Lowest level of a polyomino of 15 squares with repulsive walls

· · A B ·
C D E F ·
G H I · ·
J K L M N
· O · · ·

In the union of these 15 unit squares, a particle has the energy ∫|∇ψ|² + ∮αψ², so that ∂ψ/∂n + αψ = 0 on the boundary. Here α = 3 on every wall. Bound the lowest eigenvalue λ, in the continuum. How does λ respond to a change of one wall?

Bounds are rounded outwards (lower ones down, upper ones up). Gaps come from the printed bounds.

A constant ψ gives λ ≤ (3×22)/15 = 22/5. Along a straight run of squares, the energy per unit probability is at least the lowest level of an interval with the same length and end coefficients.

direction | runs | length | α at the ends | level ≥
along x | AB | 2 | 3, 3 | 1.421
along x | CDEF | 4 | 3, 3 | 0.455
along x | GHI | 3 | 3, 3 | 0.741
along x | JKLMN | 5 | 3, 3 | 0.308
along x | O | 1 | 3, 3 | 3.906
along y | AEIL, DHKO | 4 | 3, 3 | 0.455
along y | BF | 2 | 3, 3 | 1.421
along y | CGJ | 3 | 3, 3 | 0.741
along y | M, N | 1 | 3, 3 | 3.906

No square's two runs are cheaper than K's, so slicing gives λ ≥ 0.763.

From above, try a piecewise bilinear ψ with these corner values:

 ·  ·  0  2  1  ·
 1  4  5  6  2  ·
 4 13 14  5  0  ·
 4 13 13  4  0  0
 1  4  4  2  0  0
 ·  0  0  ·  ·  ·

Summed over A to O, ∫|∇ψ|² = (136 + 84 + 468 + 492 + 292 + 136 + 486 + 4 + 492 + 468 + 486 + 412 + 64 + 0 + 96)/6 = 686 and ∫ψ² = (448 + 312 + 1314 + 3162 + 2146 + 448 + 2844 + 6322 + 3162 + 1314 + 2844 + 1384 + 112 + 0 + 192)/36 = 2167/3. The integral of ψ² is 406/3 where α = 3. So λ ≤ 3276/2167 ≤ 1.512.

Hersch's method gives each shared edge its own number p, and adds p∫ψ² over that edge to the energy on one side and −p∫ψ² on the other, which changes nothing in total. Each square then separates into intervals with these Robin coefficients at their ends (α at walls), and λ is at least the lowest square's level. The table gives each interval's two coefficients and its ground state, with rounded constants and coordinates measured within the square, and adds up the exact levels, each rounded down.

square | x ends: ground state | y ends: ground state | level ≥
A | (3, 0.43): sin(1.42x + 0.44) | (−1.03, 3): sinh(0.829(1−y) + 0.28) | 2.021 − 0.688 = 1.333
B | (−0.43, 3): sin(0.821(1−x) + 0.27) | (−0.44, 3): sin(0.809(1−y) + 0.26) | 0.674 + 0.655 = 1.329
C | (3, −0.47): sin(0.772x + 0.25) | (−0.4, 3): sin(0.856(1−y) + 0.28) | 0.596 + 0.732 = 1.328
D | (0.47, 0.05): cos(0.679x − 0.61) | (−0.33, 3): sin(0.929(1−y) + 0.30) | 0.461 + 0.863 = 1.324
E | (−0.05, 1.03): cos(0.832x + 0.060) | (−0.09, 1.03): cos(0.799y + 0.11) | 0.691 + 0.638 = 1.329
F | (−1.03, 3): sinh(0.829(1−x) + 0.28) | (3, 0.44): sin(1.43y + 0.44) | −0.688 + 2.034 = 1.346
G | (3, −0.45): sin(0.797x + 0.26) | (0.34, 0.4): cos(0.834y − 0.39) | 0.635 + 0.695 = 1.330
H | (0.45, 0.26): cos(0.814x − 0.50) | (0.37, 0.33): cos(0.813y − 0.43) | 0.662 + 0.660 = 1.322
I | (−0.26, 3): sin(0.995(1−x) + 0.32) | (0.27, 0.09): cos(0.585y − 0.43) | 0.989 + 0.342 = 1.331
J | (3, −0.52): sin(0.704x + 0.23) | (3, −0.34): sin(0.919y + 0.30) | 0.495 + 0.844 = 1.339
K | (0.52, 0.42): cos(0.932x − 0.51) | (1.64, −0.37): sin(0.679y + 0.39) | 0.868 + 0.461 = 1.329
L | (−0.42, 1.6): sin(0.602(1−x) + 0.36) | (3, −0.27): sin(0.986y + 0.32) | 0.362 + 0.972 = 1.334
M | (−1.6, 1.64): sinh(1.60(1−x) + 2.2) | (3, 3): sin(1.98y + 0.58) | −2.555 + 3.906 = 1.351
N | (−1.64, 3): sinh(1.60(1−x) + 0.59) | (3, 3): sin(1.98y + 0.58) | −2.560 + 3.906 = 1.346
O | (3, 3): sin(1.98x + 0.58) | (3, −1.64): sinh(1.60y + 0.59) | 3.906 − 2.560 = 1.346

Hence λ ≥ 1.322, set by H. Subdividing tightens this. Each row below uses the optimal p on its grid for the lower bound, and Rayleigh–Ritz with piecewise biquadratic functions for the upper one. Graded parts grow as 1:3:5:… from both ends.

parts per side | numbers p | functions | lower | upper | gap/upper | time
1 | 19 | 83 | 1.329 | 1.363 | 2.5% | 8 ms
2 equal | 98 | 285 | 1.346 | 1.359 | 0.96% | 10 ms
4 graded | 436 | 1049 | 1.3542 | 1.3579 | 0.27% | 30 ms
8 graded | 1832 | 4017 | 1.35672 | 1.35770 | 0.072% | 0.1 s
16 graded | 7504 | 15713 | 1.35743 | 1.35769 | 0.019% | 0.7 s

With a single wall changed, the same two methods give these enclosures of λ, for seven of the 14 walls.

wall | α | lower | upper
right of N | 3 → 0 | 1.357 | 1.358
left of CGJ | 3 → 0 | 0.9163 | 0.9166
bottom of J | 3 → 0 | 1.278 | 1.280
right of BF | 3 → 0 | 1.296 | 1.298
left of O | 3 → 0 | 1.321 | 1.322
bottom of F | 3 → 0 | 1.307 | 1.308
top of AB | 3 → 0 | 1.297 | 1.298